Bounds from concavity in the Hubbard model on the cross-linked ladder at n = 2/3

Spin-½ electrons move on an infinite one-dimensional lattice with sites A and B in each cell. Each cell's bonds, with the far end's cell offset in brackets, are of three types:
  α (legs): A–A(1), B–B(1), with t = 1
  β (rungs): A–B, with t = 0.5
  γ (diagonals): A–B(1), B–A(1), with t = 0.5
Each site has five bonds.

  H = −Σ_bonds t T_ij + Σ_sites U d_i,

with T_ij = Σ_σ (c†_iσ c_jσ + h.c.), n_i = n_i↑ + n_i↓ and d_i = n_i↑ n_i↓. Here U = 6. There are n = 2/3 electrons per site, or 4/3 per cell, and e is the ground-state energy per site. What do energy bounds at other values of U prove about w = ⟨∂H/∂U⟩ per site, in any ground state at U = 6?

Bounds on e and w are rounded outwards (lower ones down, upper ones up). Gaps come from the printed numbers.

Here w = ⟨d_i⟩, averaged over equivalent terms. The ground state at U = 6 is a trial state at any other U, so e(U) ≤ e(6) + (U − 6)w. A lower bound at a larger U therefore limits w from below, and one at a smaller U from above.

Lower bounds come from Anderson's argument. In a symmetry-averaged state equivalent terms have equal means, so one cell of H − μ Σ n_i has the same mean as any cluster operator h with the same total coefficient for each type of term. That mean is at least the lowest level of h over all particle numbers. All sites are equivalent. The coefficients are optimized on the sites A0 B0 A1 B1, and then on A0 B0 A1 B1 A2 B2 A3 B3, there with T_ij and S_i·S_j allowed on further pairs (S_i the spin at i), in 5 s a point. Sites are named by position, so B1 is site B of cell 1. Upper bounds are from matrix-product states of bond dimension up to 56. The gap between the two is given relative to the energy that the upper bound gains over uncorrelated sites, filled at random so as to minimize just the on-site terms. These have energy 0.

At U = 6, with sites numbered from 1 as listed, the coefficients on four sites, at μ = 0.68, round to
  h = −2(T_13 + T_24)/2 − 0.5(T_12 + T_34)/2 − (T_14 + T_23)/2 + 12(d_1 + d_2 + d_3 + d_4)/4 − 1.36(n_1 + n_2 + n_3 + n_4)/4.
With 0, 1, 2, … electrons the lowest levels are about 0.00, −2.09, −3.711, −3.712, −3.41, −0.95, 1.76, 5.37, 9.28. The proved minimum gives e ≥ [−3.7123 + 0.68 × 4/3]/2 ≥ −1.403.

At U = 12, the coefficients on four sites, at μ = 1.24, round to
  h = −2(T_13 + T_24)/2 − 0.5(T_12 + T_34)/2 − (T_14 + T_23)/2 + 24(d_1 + d_2 + d_3 + d_4)/4 − 2.48(n_1 + n_2 + n_3 + n_4)/4.
The levels are about 0.00, −2.37, −4.079, −4.077, −3.76, 1.03, 6.14, 12.41, 19.04. The proved minimum gives e ≥ [−4.0787 + 1.24 × 4/3]/2 ≥ −1.213.

The table's other lower bounds, including all those on 8 sites, come from separate certificates that are not shown. Unless stated otherwise, what follows uses the better lower bound in each row.
U | lower bound, 4 sites | lower bound, 8 sites | upper bound | gap
0 | −1.834 | −1.394 | – | –
1.5 | −1.691 | −1.252 | – | –
3 | −1.575 | −1.146 | −1.023 | 12%
4.5 | −1.480 | −1.068 | – | –
6 | −1.403 | −1.011 | −0.898 | 13%
9 | −1.290 | −0.934 | – | –
12 | −1.213 | −0.886 | −0.795 | 11%
18 | −1.118 | −0.832 | – | –
24 | −1.064 | −0.802 | – | –

The chords from U = 6 are:
  to 0: w ≤ (−0.898 + 1.394)/6 ≤ 0.083
  to 1.5: w ≤ (−0.898 + 1.252)/4.5 ≤ 0.079
  to 3: w ≤ (−0.898 + 1.146)/3 ≤ 0.083
  to 4.5: w ≤ (−0.898 + 1.068)/1.5 ≤ 0.114
  to 9: w ≥ (−0.934 + 0.898)/3 ≥ −0.012
  to 12: w ≥ (−0.886 + 0.898)/6 ≥ 0.002
  to 18: w ≥ (−0.832 + 0.898)/12 ≥ 0.005
  to 24: w ≥ (−0.802 + 0.898)/18 ≥ 0.005
So 0.005 ≤ w ≤ 0.079, from U = 18 and 1.5. The trial state has 0.029 (uncertified). With four sites the range is −0.010 to 0.156. The short chord to 9 is not the best, and over so small a step the gap 0.113 amounts to 0.038 in w.

At U = 3 the best chords go to 12 and 0: w ≥ (−0.886 + 1.023)/9 ≥ 0.015 and w ≤ (−1.023 + 1.394)/3 ≤ 0.124, against 0.057 in the trial state.
At U = 12 the best chords go to 24 and 6: w ≥ (−0.802 + 0.795)/12 ≥ −0.001 and w ≤ (−0.795 + 1.011)/6 ≤ 0.036, against 0.010 in the trial state.
These two ranges overlap, so they do not prove that w changes at all. Concavity also fills in the table: e(7.5) is at least the average of −1.011 and −0.934, so at least −0.973, and at most −0.898 + 1.5 × (0.079) ≤ −0.779.